The order of the levels of a sum of inverse powers

In the continuum in three dimensions, H = −∇² + V(r) (ħ = 1, mass ½), with V(r) = −6/r + 6/r⁴. A level's label starts with its number of radial nodes plus one. In what order do the lowest levels come, and how short a proof does each step have?

Bounds are rounded outwards (lower ones down, upper ones up), and each staircase's heights away from the curve that it bounds, sometimes with an extra margin. Gaps between levels come from the printed numbers.

At a fixed energy ε, w = √r times the radial function obeys w″ = Qw in the variable ln r, with Q = (ℓ + ½)² + r²(V − ε). By Sturm's theorem its zeros count the sector's levels below ε, and raising Q can only remove zeros. So a staircase above Q can prove that one level is below ε, and a staircase below Q that the next is above. The table lists consecutive levels from a validated integration, with the running number of states, not counting spin. It then gives the gap to the next level, between the middles of their intervals and relative to the lower one's binding energy, a separating ε, and the fewest steps found for the two staircases, with at most 60 each and round radii.

level | E between | states | gap | ε | steps
1s | −1.682 and −1.681 | 1 | 21% | −1.5 | 13 + 6
1p | −1.331 and −1.330 | 4 | 34% | −1 | 6 + 4
1d | −0.8777 and −0.8776 | 9 | 6.0% | −0.85 | 29 + 50
2s | −0.8247 and −0.8246 | 10 | 16% | −0.76 | 23 + 14
2p | −0.6926 and −0.6925 | 13 | 21% | −0.59 | 12 + 6
1f | −0.5472 and −0.5471 | 20 | 7.3% | −0.53 | 23 + 29
2d | −0.5072 and −0.5071 | 25 | 4.1% | – | none found
3s | −0.4866 and −0.4865 | 26 | 13% | −0.46 | 36 + 20
3p | −0.4239 and −0.4238 | 29 | – | – | –

Three of these pairs of staircases are written out below. On a step of height ±k², let a be k times its length in ln r. Then y = w′/w becomes k(y + k tanh a)/(k + y tanh a) for +k², and k(y − k tan a)/(k + y tan a) for −k². A finite first step starts w at y = k, and the last step adds a zero if it's entered with y < −k. A wall is an infinitely high step, which starts w at zero or ends the count. Each row gives the radius where a step ends, its height (proved in interval arithmetic), a, the new y and the zeros so far. The proof itself uses unrounded a and y.

For 1s < −1.5, Q = 6/r² + 0.25 − 6r + 1.5r², and a staircase above Q must give at least one zero:
r | height | a | y | zeros
0.62 | wall | – | ∞ | 0
0.91 | 12.72 | 1.369 | 4.060 | 0
1.15 | 3.28 | 0.4239 | 2.522 | 0
1.35 | −0.12 | 0.05554 | 1.782 | 0
1.6 | −1.82 | 0.2292 | 1.121 | 0
1.9 | −3.16 | 0.3055 | 0.4677 | 0
2.75 | −4.07 | 0.7459 | −1.150 | 0
3.1 | −3.31 | 0.2180 | −1.806 | 0
3.5 | −1.88 | 0.1664 | −2.614 | 0
4 | 0.63 | 0.1060 | −3.880 | 0
4.8 | 6.28 | 0.4569 | −8.310 | 0
7.1 | 33.39 | 2.262 | 6.521 | 1
∞ | wall | – | – | 1

For 1p > −1.5, Q = 6/r² + 2.25 − 6r + 1.5r², and a staircase below Q must give no zeros:
r | height | a | y | zeros
0.96 | 4.38 | – | 2.093 | 0
1.3 | 0.53 | 0.2207 | 1.386 | 0
1.65 | −1.37 | 0.2791 | 0.7843 | 0
3.6 | −2.49 | 1.231 | −1.530 | 0
4.8 | 0.55 | 0.2134 | −2.425 | 0
∞ | 8.27 | – | k ≈ 2.876 | 0

For 2s < −0.76, Q = 6/r² + 0.25 − 6r + 0.76r², and a staircase above Q must give at least two zeros:
r | height | a | y | zeros
0.52 | wall | – | ∞ | 0
0.74 | 19.6 | 1.562 | 4.835 | 0
0.9 | 7.2 | 0.5252 | 3.280 | 0
1.05 | 2.9 | 0.2625 | 2.488 | 0
1.15 | 0.3 | 0.04983 | 2.051 | 0
1.3 | −1.1 | 0.1286 | 1.529 | 0
1.45 | −2.7 | 0.1794 | 1.053 | 0
1.6 | −3.9 | 0.1944 | 0.6011 | 0
1.8 | −5 | 0.2634 | −0.001660 | 0
2 | −6.2 | 0.2623 | −0.6704 | 0
2.25 | −7.2 | 0.3160 | −1.686 | 0
3.2 | −8.2 | 1.009 | −94.89 | 0
5 | −10.5 | 1.446 | 0.5189 | 1
5.6 | −9.3 | 0.3456 | −0.5457 | 1
6.1 | −7.9 | 0.2404 | −1.296 | 1
6.5 | −6.4 | 0.1607 | −1.861 | 1
7.1 | −3.9 | 0.1744 | −2.648 | 1
7.6 | −1.3 | 0.07759 | −3.340 | 1
8.2 | 2.3 | 0.1152 | −4.237 | 1
9 | 7.9 | 0.2616 | −5.726 | 1
10.5 | 21.1 | 0.7081 | −12.18 | 1
14 | 65.3 | 2.325 | 8.884 | 2
∞ | wall | – | – | 2

For 2p > −0.76, Q = 6/r² + 2.25 − 6r + 0.76r², and a staircase below Q must give at most one zero:
r | height | a | y | zeros
0.89 | 5.08 | – | 2.254 | 0
1.15 | 0.89 | 0.2418 | 1.581 | 0
1.35 | −1.18 | 0.1742 | 1.107 | 0
1.55 | −2.73 | 0.2283 | 0.6256 | 0
1.8 | −4.24 | 0.3079 | −0.02666 | 0
2.1 | −5.64 | 0.3661 | −0.9412 | 0
2.55 | −7.19 | 0.5206 | −3.103 | 0
5.4 | −9.22 | 2.278 | 0.2040 | 1
6.1 | −7.79 | 0.3402 | −0.7642 | 1
6.8 | −5.91 | 0.2641 | −1.554 | 1
7.6 | −3.28 | 0.2014 | −2.332 | 1
8.5 | 0.65 | 0.09023 | −3.054 | 1
10 | 6.24 | 0.4060 | −3.955 | 1
∞ | 18.3 | – | k ≈ 4.278 | 1

For 2p < −0.59, Q = 6/r² + 2.25 − 6r + 0.59r², and a staircase above Q must give at least two zeros:
r | height | a | y | zeros
0.78 | wall | – | ∞ | 0
1.2 | 7.8 | 1.203 | 3.346 | 0
1.55 | 0.1 | 0.08093 | 1.818 | 0
1.95 | −3.1 | 0.4042 | 0.7387 | 0
2.4 | −5.6 | 0.4914 | −0.4522 | 0
4 | −7.7 | 1.417 | 337.8 | 1
6.4 | −11.8 | 1.615 | −0.1853 | 1
7.5 | −9.4 | 0.4863 | −1.866 | 1
8.7 | −5.2 | 0.3384 | −3.747 | 1
10.5 | 4.4 | 0.3945 | −8.979 | 1
15 | 45.1 | 2.395 | 7.537 | 2
∞ | wall | – | – | 2

For 1f > −0.59, Q = 6/r² + 12.25 − 6r + 0.59r², and a staircase below Q must give no zeros:
r | height | a | y | zeros
2.2 | 3.14 | – | 1.772 | 0
2.95 | 0.37 | 0.1784 | 1.241 | 0
3.7 | −1.44 | 0.2718 | 0.7037 | 0
7.6 | −2.78 | 1.200 | −1.719 | 0
9.8 | 0.83 | 0.2316 | −2.651 | 0
∞ | 10.17 | – | k ≈ 3.189 | 0